Order of two Bloch levels at Γ in a hexagonal lattice with plane group p3m1

A particle in the infinite continuum has H = −∇² + V, with

V = 0.4 C₁ + 0.2 C₂
C₁ = sin x − sin y − sin(x − y)
C₂ = cos(3x − 2y) + cos(3x − y) + cos(2x − 3y) + cos(2x + y) + cos(x − 3y) + cos(x + 2y)

The coordinates are the phases bᵢ·r of the cell's reciprocal basis, so ∇² = ∂x² + ∂x∂y + ∂y², with energies in units of ħ²b₁²/2m. Reciprocal vectors G = (h, j) have integer entries, and |G|² = h² + hj + j².

At Bloch vector k = (0, 0), sector A is odd under (x, y) → (−x + y, y) and (−y, −x). Sector B is even under (−x + y, y) and (−y, −x). Bound their lowest levels, E_A and E_B, and Δ = E_B − E_A.

Bounds and percentage ranges are rounded outwards (lower limits down, upper ones up). Percentages and bounds on Δ come from the printed numbers.

Term by term V ≥ −(0.4×3 + 0.2×6) = −2.4, and subdividing the cell proves V ≥ v = −1.64.

Sector A has symmetrized waves of kinetic energy 3, 7, 7, …, of which eight are needed.

function | kinetic energy t | mean square
f₁ = sin(2x − y) − sin(x − 2y) − sin(x + y) | 3 | 3/2
f₂ = cos(3x − 2y) − cos(3x − y) − cos(2x − 3y) + cos(2x + y) + cos(x − 3y) − cos(x + 2y) | 7 | 3
f₃ = sin(3x − 2y) + sin(3x − y) − sin(2x − 3y) − sin(2x + y) − sin(x − 3y) − sin(x + 2y) | 7 | 3
f₄ = sin(4x − 2y) − sin(2x − 4y) − sin(2x + 2y) | 12 | 3/2
f₅ = sin(4x − 3y) + sin(4x − y) − sin(3x − 4y) − sin(3x + y) − sin(x − 4y) − sin(x + 3y) | 13 | 3
f₆ = sin(5x − 3y) + sin(5x − 2y) − sin(3x − 5y) − sin(3x + 2y) − sin(2x − 5y) − sin(2x + 3y) | 19 | 3
f₇ = cos(5x − 4y) − cos(5x − y) − cos(4x − 5y) + cos(4x + y) + cos(x − 5y) − cos(x + 4y) | 21 | 3
f₈ = cos(6x − 4y) − cos(6x − 2y) − cos(4x − 6y) + cos(4x + 2y) + cos(2x − 6y) − cos(2x + 4y) | 28 | 3

C₁f₁ = (1/2) f₂
C₂f₁ = −(1/2) f₃ − (1/2) f₅ + (1/2) f₆
Vf₁ = 0.2 f₂ − 0.1 f₃ − 0.1 f₅ + 0.1 f₆
C₁f₂ = f₁ − (1/2) f₃ + f₄ − (1/2) f₅
C₂f₂ = f₂ − f₇ + (1/2) f₈
Vf₂ = 0.4 f₁ + 0.2 f₂ − 0.2 f₃ + 0.4 f₄ − 0.2 f₅ − 0.2 f₇ + 0.1 f₈

So f₁ has energy θ = 3, and squared couplings (after normalization) w₂ = 0.2²×2 = 0.08, w₃ = 0.1²×2 = 0.02, w₅ = 0.1²×2 = 0.02 and w₆ = 0.1²×2 = 0.02. Orthogonal to f₁ and f₂, H ≥ t + v ≥ 7 − 1.64 = 5.36. So E = 2.9707 is a lower bound if the Schur complement of H − E on f₁ and f₂ is nonnegative. Each other function lowers that by at most the product of its couplings over t + v − E, which leaves 3/2 × [[a, b], [b, c]], with
a = 0.0293 − 0.02/2.3893 − 0.02/8.3893 − 0.02/14.3893 ≥ 0.01715
c = 8.4586 − 0.08/2.3893 − 0.16/7.3893 − 0.08/8.3893 − 0.08/16.3893 − 0.02/23.3893 ≥ 8.38819
|b| = |0.4 − 0.04/2.3893 − 0.04/8.3893| ≤ 0.3785
As a > 0 and ac ≥ b², E_A ≥ 2.9707. From above, f₁ + u f₂ has energy (3 + 0.8 u + 14.4 u²)/(1 + 2 u²), and u = −0.047 gives E_A ≤ 2.9811.

Sector B starts at t = 0, 1, 1, …, of which ten are needed.

function | t | mean square
g₁ = 1 | 0 | 1
g₂ = cos x + cos y + cos(x − y) | 1 | 3/2
g₃ = sin x − sin y − sin(x − y) | 1 | 3/2
g₄ = cos(2x − y) + cos(x − 2y) + cos(x + y) | 3 | 3/2
g₅ = cos 2x + cos 2y + cos(2x − 2y) | 4 | 3/2
g₆ = sin 2x − sin 2y − sin(2x − 2y) | 4 | 3/2
g₇ = cos(3x − 2y) + cos(3x − y) + cos(2x − 3y) + cos(2x + y) + cos(x − 3y) + cos(x + 2y) | 7 | 3
g₈ = sin(3x − 2y) − sin(3x − y) + sin(2x − 3y) − sin(2x + y) − sin(x − 3y) + sin(x + 2y) | 7 | 3
g₉ = sin 3x − sin 3y − sin(3x − 3y) | 9 | 3/2
g₁₀ = sin(4x − 3y) − sin(4x − y) + sin(3x − 4y) − sin(3x + y) − sin(x − 4y) + sin(x + 3y) | 13 | 3

C₁g₁ = g₃
C₂g₁ = g₇
Vg₁ = 0.4 g₃ + 0.2 g₇
C₁g₃ = (3/2) g₁ − g₂ + g₄ − (1/2) g₅
C₂g₃ = g₆ + (1/2) g₈ − g₉ − (1/2) g₁₀
Vg₃ = 0.6 g₁ − 0.4 g₂ + 0.4 g₄ − 0.2 g₅ + 0.2 g₆ + 0.1 g₈ − 0.2 g₉ − 0.1 g₁₀

Here θ = 0, and w₃ = 0.4²×(3/2) = 0.24 and w₇ = 0.2²×3 = 0.12. Keeping g₁ and g₃, with E = −0.761 below 1 − 1.64:
a = 0.761 − 0.12/6.121 ≥ 0.7413
c = 2.6415 − 0.24/0.121 − 0.24/2.121 − 0.12/3.121 − 0.03/6.121 − 0.06/8.121 − 0.03/12.121 ≥ 0.4916
b = 0.6
As a > 0 and ac ≥ b², E_B ≥ −0.761. From above, g₁ + u g₃ has energy (1.2 u + 1.5 u²)/(1 + 1.5 u²), and u = −0.33 gives E_B ≤ −0.199.

So far −3.7421 ≤ Δ ≤ −3.1697, which already puts B lower. Now let P project on a sector's n functions of least kinetic energy, listed above or not. Ritz's upper bound ignores the rest. Schur's lower bound keeps the couplings to them, but lowers V to −1.64 among them. Aronszajn's lowers W = V + 1.64 ≥ 0 to WP(PWP)⁻¹PW, and also bounds the second level, which Temple's inequality needs.

sector | n | Ritz (upper) | Schur | Aronszajn | Temple | (upper − best lower)/splitting | time
A | 1 | 3.000 | 2.954 | 2.955 | 2.940 | 1.4% | 3 ms
A | 3 | 2.9768 | 2.9733 | 2.9733 | 2.9668 | 0.11% | 3 ms
A | 8 | 2.973835 | 2.973810 | 2.973811 | 2.973721 | 0.00074% | 3 ms
B | 1 | 0.00 | −0.91 | −0.80 | no bound | 25% | 3 ms
B | 3 | −0.220 | −0.268 | −0.264 | −0.418 | 1.4% | 3 ms
B | 8 | −0.2515 | −0.2535 | −0.2535 | −0.2707 | 0.062% | 3 ms
B | 19 | −0.2531803 | −0.2531843 | −0.2531843 | −0.2532915 | 0.00012% | 3 ms

Hence −3.2270193 ≤ Δ ≤ −3.2269913, and B is lower. Among all the levels at this k (uncertified), E_A is band 13 and E_B is band 1.

First-order perturbation theory gives Δ = −3. Second order gives 3 − 0.1/4 − 0.02/10 − 0.02/16 ≈ 2.97175 for A, which is provably too low, by 0.063% to 0.065% of |Δ|. For B it gives 0 − 0.24/1 − 0.12/7 ≈ −0.25714, which is provably too low, by about 0.12% of |Δ|.

Against E_A ≈ 2.973813 (from a more precise calculation), at n = 3 the Ritz value, 2.976760, is 0.002947 too high and the Schur bound, 2.973330, is 0.000483 too low. The omitted part of the state has mean kinetic energy 15 and mean potential 0.02 (uncertified), where the bound assumes −1.64. Giving every omitted function the least of their kinetic energies, 12, makes the Schur bound 2.971735, which multiplies its error by 4.3. Using the floor −2.4 instead makes the Schur bound 2.973048, which multiplies its error by 1.6.